Onsager's bound with moving nuclei: two of charge 4 and mass 10, with five of charge −1

In the 3D continuum and in atomic units, two particles of mass 10 and charge 4 and five of mass 1 and charge −1 interact by Coulomb forces alone. No exchange symmetry is imposed. Bound E, the bottom of the spectrum at zero total momentum.

Final and intermediate bounds are rounded outwards (lower ones down, upper ones up), with their coefficients rounded in the safe direction. Gaps come from the printed bounds.

1. Equal shares. Drop the repulsions, and let each particle split its kinetic energy equally among its attractive pairs. Each of the 10 pairs is a hydrogen atom, ak² − 4/r ≥ −16/(4a), where k is conjugate to r and a = 1/100 + 1/4 = 0.26. So E ≥ −160/(4·0.26) = −2000/13 ≥ −153.85.

2. Tuned shares. Write the momenta as Q/2 + uᵢ for the positive particles and −Q/5 + vⱼ for the negative ones, where Σ uᵢ = Σ vⱼ = 0. Let S = Σ uᵢ² and S′ = Σ vⱼ². The commutators of rᵢⱼ with uᵢ, −vⱼ and Q are 1/2, 4/5 and 1 times the canonical one. The kinetic energy is S/20 + S′/2 + Q²/8. Since (1/2)·0.178 + 0.8·0.89 + 0.199 = 1, k = 0.178uᵢ − 0.89vⱼ + 0.199Q is conjugate to rᵢⱼ, and Σ k² ≤ 0.15842S + 1.5842S′ + 0.39601Q². With a = 0.315, aΣ k² is at most the kinetic energy, term by term, so E ≥ −160/(4·0.315) = −8000/63 ≥ −126.99.

3. Onsager's argument. Split 1/r = w + s with s = δ/(e^(δr) − 1). At wavenumber cδ, w's Fourier transform is proportional to 1/c² − Σ 2n/(n² + c²)², which is positive (Mathieu). So Σ qᵢqⱼw ≥ 0 with i = j included, and w(0) = δ/2. The w terms of all pairs are at least −(2·16 + 5)δ/4. Of the s terms keep only the attractions, with the last step's a and Hulthén's ak² − 4s ≥ −(4 − aδ)²/(4a):
E ≥ −10(4 − 0.315δ)²/(4·0.315) − 37δ/4 ≥ −126.99 + 43δ/4 − 0.7875δ². At δ = 6.8, E ≥ −90.31.

4. A trial state. Form two separate atoms. In a product of e^(−ζr) about a nucleus, the recoil's cross terms vanish, and the reduced mass is 10/11. Each pair repels by 5ζ/8.
With two particles attached, the energy 1.1ζ² − 8ζ + 5ζ/8 is −17405/1408 at ζ = 295/88.
With three particles attached, the energy 1.65ζ² − 12ζ + 15ζ/8 is −10935/704 at ζ = 135/44.
So E ≤ −17405/1408 − 10935/704 ≤ −27.89.

Result: −90.31 ≤ E ≤ −27.89. Relative to the trial state's total binding, 27.89, the gaps are 452% (equal shares), 355% (tuned shares) and 224% (Onsager).

Second case. Two particles of mass 50 and charge 4 and five of mass 1 and charge −1 interact by Coulomb forces alone.

1. Equal shares. Each of the 10 pairs is a hydrogen atom, ak² − 4/r ≥ −16/(4a), where k is conjugate to r and a = 1/500 + 1/4 = 0.252. So E ≥ −160/(4·0.252) = −10000/63 ≥ −158.8.

2. Tuned shares. The kinetic energy is S/100 + S′/2 + 0.105Q². Since (1/2)·0.0852 + 0.8·0.953 + 0.195 = 1, k = 0.0852uᵢ − 0.953vⱼ + 0.195Q is conjugate to rᵢⱼ, and Σ k² ≤ 0.036296S + 1.8165S′ + 0.38025Q². With a = 0.275, aΣ k² is at most the kinetic energy, term by term, so E ≥ −160/(4·0.275) = −1600/11 ≥ −145.5.

3. Onsager's argument. The w terms of all pairs are at least −(2·16 + 5)δ/4.
E ≥ −10(4 − 0.275δ)²/(4·0.275) − 37δ/4 ≥ −145.5 + 43δ/4 − 0.6875δ². At δ = 7.8, E ≥ −103.5.

4. A trial state. Form two separate atoms. In a product of e^(−ζr) about a nucleus, the recoil's cross terms vanish, and the reduced mass is 50/51. Each pair repels by 5ζ/8.
With two particles attached, the energy 1.02ζ² − 8ζ + 5ζ/8 is −87025/6528 at ζ = 1475/408.
With three particles attached, the energy 1.53ζ² − 12ζ + 15ζ/8 is −18225/1088 at ζ = 225/68.
So E ≤ −87025/6528 − 18225/1088 ≤ −30.0.

Result: −103.5 ≤ E ≤ −30.0. Relative to the trial state's total binding, 30.0, the gaps are 429% (equal shares), 385% (tuned shares) and 245% (Onsager).